The order of the low levels of two electrons on charges 1, 1, 1 and 1/2 (regular tetrahedron, R = 2 bohr)

Two electrons move in the continuum around fixed point charges: X(1), X(2), X(3) and X(4) form a regular tetrahedron of edge R, where R = 2. In atomic units Ĥ = h₁ + h₂ + 1/r₁₂, with h = −∇²/2 − 1/r_X(1) − 1/r_X(2) − 1/r_X(3) − (1/2)/r_X(4). Energies omit the Coulomb energy among the centres, 3·(1/2)/2 + 3·1/2 = 2.25. The point group is C3v, with X(1) at (0.58, 1.00, −0.23), X(2) at (0.58, −1.00, −0.23), X(3) at (−1.15, 0, −0.23) and X(4) at (0, 0, 1.40). Levels are numbered 1¹A₁, 2¹A₁, … in each sector. How much of their order can be proved?

Bounds are rounded outwards (lower ones down, upper ones up). Gaps come from the printed numbers.

The states of h below −0.309 are counted by the eigenvalues above 1 of its Birman–Schwinger kernel. Expanding that in 1540 Sturmians, with a bound on the rest, shows that eigenvalue number 30 is at most 0.943, so there are only 29: 10×a₁ + 9×e + a₂. Gaussian orbitals |i⟩ approximate those, and 2×a₁ + 2×e more allow for correlation. Bounds on their residuals prove h ≥ Σ eᵢ|i⟩⟨i| − 0.309(1 − P), where P projects on all 35. These are the main ones used below, with their radius about the centre of charge, their mean inverse distance from each kind of centre (which shows where they sit) and their e:

orbital | √⟨r²⟩ | ⟨1/r_X(1)⟩ | ⟨1/r_X(4)⟩ | e
1a₁ | 1.41 | 0.79 | 0.61 | −2.0054
1e | 1.91 | 0.71 | 0.47 | −1.3447
2a₁ | 2.18 | 0.49 | 0.76 | −1.1425
3a₁ | 3.35 | 0.38 | 0.35 | −0.8279
2e | 3.2 | 0.40 | 0.35 | −0.7025
4a₁ | 3.3 | 0.37 | 0.42 | −0.6710
3e | 3.5 | 0.34 | 0.36 | −0.6468
4e | 4.4 | 0.31 | 0.26 | −0.5961
5a₁ | 4.8 | 0.27 | 0.33 | −0.5530

Without repulsion a configuration has its bare energy, the sum of its e. A state with an electron outside P is only known to lie above −2.0054 − 0.309 = −2.3144, a ceiling on every bound from these orbitals. Bazley's projection restores part of the repulsion: by Cauchy–Schwarz, 1/r₁₂ is at least the operator that is (Q r₁₂ Q)⁻¹ on a set Q of configurations and 0 elsewhere, so that replacement lowers every level. Here Q holds all 1225 products, and the true Ĥ in the same space gives upper bounds (40 s). Each gap is relative to the level's distance below the one-electron ion at −2.005.

level | leading configuration (uncertified) | its bare energy | lower | upper | gap
1¹A₁ | (1a₁)² 95% | −2.0054 − 2.0054 = −4.0108 | −3.408 | −3.376 | 2.3%
1³E | 1a₁ 1e 98% | −2.0054 − 1.3447 = −3.3501 | −2.927 | −2.912 | 1.7%
1¹E | 1a₁ 1e 88% | −2.0054 − 1.3447 = −3.3501 | −2.776 | −2.729 | 6.5%
1³A₁ | 1a₁ 2a₁ 96% | −2.0054 − 1.1425 = −3.1479 | −2.747 | −2.733 | 1.9%
2¹A₁ | 1a₁ 2a₁ 88% | −2.0054 − 1.1425 = −3.1479 | −2.666 | −2.634 | 5.1%
2³A₁ | 1a₁ 3a₁ 94% | −2.0054 − 0.8279 = −2.8333 | −2.528 | −2.519 | 1.8%
3¹A₁ | 1a₁ 3a₁ 83% | −2.0054 − 0.8279 = −2.8333 | −2.493 | −2.473 | 4.3%
2¹E | 1a₁ 2e 76% | −2.0054 − 0.7025 = −2.7079 | −2.406 | −2.396 | 2.6%
2³E | 1a₁ 2e 79% | −2.0054 − 0.7025 = −2.7079 | −2.396 | −2.386 | 2.6%
4¹A₁ | 1a₁ 4a₁ 81% | −2.0054 − 0.6710 = −2.6764 | −2.372 | −2.361 | 3.1%
3³A₁ | 1a₁ 4a₁ 85% | −2.0054 − 0.6710 = −2.6764 | −2.370 | −2.360 | 2.8%
3¹E | 1a₁ 3e 83% | −2.0054 − 0.6468 = −2.6522 | −2.361 | −2.353 | 2.3%
3³E | 1a₁ 3e 76% | −2.0054 − 0.6468 = −2.6522 | −2.361 | −2.352 | 2.6%
4³E | 1a₁ 4e 71% | −2.0054 − 0.5961 = −2.6015 | −2.352 | −2.342 | 3.0%
4¹E | 1a₁ 4e 70% | −2.0054 − 0.5961 = −2.6015 | −2.342 | −2.323 | 6.0%
4³A₁ | 1a₁ 5a₁ 82% | −2.0054 − 0.5530 = −2.5584 | −2.332 | −2.321 | 3.5%

The same calculation puts every other level at −2.318 or above, so exactly 4·1 + 4·2 + 4·3 + 4·6 = 48 states lie lower, counting each level's spin and spatial degeneracy. The proved order is 1¹A₁ < 1³E < {1¹E, 1³A₁} < 2¹A₁ < 2³A₁ < 3¹A₁ < {2¹E, 2³E} < {4¹A₁, 3³A₁, 3¹E, 3³E, 4³E, 4¹E, 4³A₁}, with chains of overlapping enclosures in braces. Within braces, 4¹A₁, 3³A₁ and 3¹E lie below 4³E and 4¹E; 3³E lies below 4¹E and 4³A₁; 4³E lies below 4³A₁.

Separate Temple–Lehmann bounds with correlated Gaussians narrow 1¹A₁ to [−3.38203738, −3.38202979], 1³E to [−2.9149308, −2.9148683], 1³A₁ to [−2.736046, −2.735849], 2¹A₁ to [−2.64364, −2.64323] and 3¹A₁ to [−2.47930, −2.47861].

Where one configuration makes up at least half of both a triplet and a singlet of the same symmetry, the best of these enclosures test Hund's rule. The means are those of the pure configuration in each spin:

configuration | levels | ⟨r₁₂⟩ | ⟨1/r₁₂⟩ | singlet − triplet | lower level
1a₁ 1e | 1³E, 1¹E | 2.51, 1.86 | 0.455, 0.715 | [0.1388683, 0.1859308] | triplet
1a₁ 2a₁ | 1³A₁, 2¹A₁ | 2.64, 2.21 | 0.436, 0.585 | [0.092209, 0.092816] | triplet
1a₁ 3a₁ | 2³A₁, 3¹A₁ | 3.43, 3.34 | 0.337, 0.415 | [0.03970, 0.04939] | triplet
1a₁ 2e | 2³E, 2¹E | 3.29, 3.25 | 0.360, 0.396 | [−0.020, 0.000] | undecided
1a₁ 4a₁ | 3³A₁, 4¹A₁ | 3.33, 3.30 | 0.352, 0.379 | [−0.012, 0.009] | undecided
1a₁ 3e | 3³E, 3¹E | 3.50, 3.48 | 0.335, 0.356 | [−0.009, 0.008] | undecided
1a₁ 4e | 4³E, 4¹E | 4.30, 4.27 | 0.278, 0.308 | [0.000, 0.029] | undecided